How a potential on C4 polarizes the rest of CH₂CHCHCHCHCHCHS

C₇H₈S is the planar all-trans zigzag CH₂–CH–CH–CH–CH–CH–CH–S, numbered 1 to 8 in that order. Its chain bonds lie in the yz plane at ±30° to +y, with the even atoms towards +z, and all its angles are 120°. It has C1–C2 = 1.35, C2–C3 = 1.45, C3–C4 = 1.37, C4–C5 = 1.44, C5–C6 = 1.37, C6–C7 = 1.44, C7–S8 = 1.65 and C–H = 1.09 Å. Ĥ is the Coulomb Hamiltonian of 8 π electrons (58 more are frozen) in 8 orbitals: π₁² π₂² π₃² π₄² of Hartree–Fock (RHF) in cc-pVDZ, and the 4 virtual π combinations closest to the STO-3G space. Its rounded integrals define a finite-basis problem, not the continuum one. Energies are in Eh, with totals counted from E(RHF) = −667.215 Eh. The Fock levels are π₁ −0.494, π₂ −0.445 (21% on C2), π₃ −0.375 (27% on S8), π₄ −0.290 (23% on S8), π₅ 0.092 (22% each on C7 and S8), π₆ 0.210, π₇ 0.322 and π₈ 0.396 (23% on C4). Percentages are uncertified weights of orbitals on atoms and, below, of vectors in excitations i → a of the RHF determinant (only the largest are listed).

ψ is the lowest of 1764 ¹A′ states (in Cs), with energy E₀. Let O_b be the number of π electrons on atom b, in Löwdin-orthogonalized projections of the valence STO-3G functions. Adding −εO_a to Ĥ, where a is C4, changes ⟨O_b⟩ by εR_b to first order. Bound R_b, first when b is C6. Bounds are rounded outwards. Widths are taken from the printed bounds; other table entries, intermediate steps and diagnostics use unrounded values.

As an exception, the self-response's ratio to the uncoupled one comes from the printed numbers. Its range is rounded outwards.

R_b = 2⟨f|K⁻¹|g⟩, where K = Ĥ − E₀, and f and g are the parts of O_aψ and O_bψ orthogonal to ψ. An untimed diagonalization, then verified, supplies ψ and the gap in K ⪰ Δ for each symmetry in which f has a part:
symmetry | states | lowest state | Δ | f consists of | ‖f‖ | ‖g‖ | ⟨f, g⟩
¹A′ | 1763 | 23% π₄² → π₅² | 0.229 | 20% π₁ → π₈ and 18% π₁ → π₆ | 0.5871 | 0.5937 | −0.0014

For any x and y, with residuals r = f − Kx and s = g − Ky, J = ⟨f, y⟩ + ⟨x, s⟩ is off by ⟨r|K⁻¹|s⟩. As ‖2K⁻¹ − 1/Δ‖ ≤ 1/Δ, R_b lies in 2J + (⟨r, s⟩ ± ‖r‖‖s‖)/Δ (Barnsley–Robinson). With x = y = 0 this is (−0.001430 ± 0.5871×0.5937)/0.229 ≈ [−1.53, 1.52]. Taking x = f/ω, with f's mean excitation energy ω = 0.526, and y likewise, gives −0.0086 + (0.005843 ± 0.1184×0.1232)/0.229 ≈ [−0.05, 0.09]. Later rows make J stationary in larger spaces: the span of O_cψ over all atoms c, or excitations of the determinant. Widths are relative to the uncertified R_b = 0.0215.
x and y | dimension | ms | 2J | centre shift | ± | R_b | relative width | R_a
x = y = 0 | 0 | 39 | 0 | −0.006 | 1.522 | [−1.53, 1.52] | 14200% | [0.00, 3.02]
x ∝ f, y ∝ g | 1 | 54 | −0.009 | 0.026 | 0.064 | [−0.05, 0.09] | 651% | [1.31, 1.44]
span of all O_cψ | 7 | 49 | 0.0159 | 0.0049 | 0.0315 | [−0.011, 0.053] | 298% | [1.347, 1.402]
singles | 16 | 72 | 0.031 | −0.026 | 0.735 | [−0.73, 0.75] | 6880% | [1.04, 2.48]
up to doubles | 152 | 77 | 0.018 | 0.002 | 0.656 | [−0.64, 0.68] | 6140% | [1.09, 2.39]
up to triples | 568 | 93 | 0.023 | −0.006 | 0.079 | [−0.07, 0.10] | 791% | [1.34, 1.50]
up to quadruples | 1194 | 210 | 0.021 | −1×10⁻⁵ | 0.052 | [−0.04, 0.08] | 558% | [1.35, 1.46]
up to quintuples | 1610 | 350 | 0.02152 | −0.00015 | 0.00179 | [0.0195, 0.0232] | 17% | [1.3668, 1.3700]

2J is no bound off the diagonal: it is too high in the row 'singles' and too low in 'x ∝ f, y ∝ g'. The 7 vectors made from the correlated ψ give an interval 21 times narrower than the 152 excitations of the determinant.

For all atoms, beside the uncertified sum over uncoupled RHF orbitals:
b | bonds from C4 | ⟨f, g⟩ | uncoupled | x ∝ f, y ∝ g | span of all O_cψ | up to quintuples | first of all the trial spaces to fix the sign
C4 | 0 | 0.3446 | 1.497 | [1.31, 1.44] | [1.347, 1.402] | [1.3668, 1.3700] | x ∝ f, y ∝ g
C3 | 1 | −0.2461 | −1.149 | [−1.06, −0.92] | [−1.023, −0.968] | [−0.9925, −0.9892] | x ∝ f, y ∝ g
C5 | 1 | −0.0725 | −0.137 | [−0.30, −0.15] | [−0.259, −0.191] | [−0.2266, −0.2227] | x ∝ f, y ∝ g
C2 | 2 | −0.0014 | 0.026 | [−0.031, 0.052] | [−0.006, 0.028] | [0.0095, 0.0126] | up to quintuples
C6 | 2 | −0.0014 | 0.036 | [−0.05, 0.09] | [−0.011, 0.053] | [0.0195, 0.0232] | up to quintuples
C1 | 3 | −0.0229 | −0.269 | [−0.25, −0.13] | [−0.215, −0.181] | [−0.1988, −0.1957] | x ∝ f, y ∝ g
C7 | 3 | −0.0014 | −0.011 | [−0.09, 0.07] | [−0.054, 0.026] | [−0.0170, −0.0110] | up to quintuples
S8 | 4 | 0.0011 | 0.006 | [−0.07, 0.11] | [−0.017, 0.069] | [0.0220, 0.0298] | up to quintuples

The signs provably alternate with the number of bonds. By the best bounds on R_a, the self-response is 0.91 to 0.92 times the uncoupled one.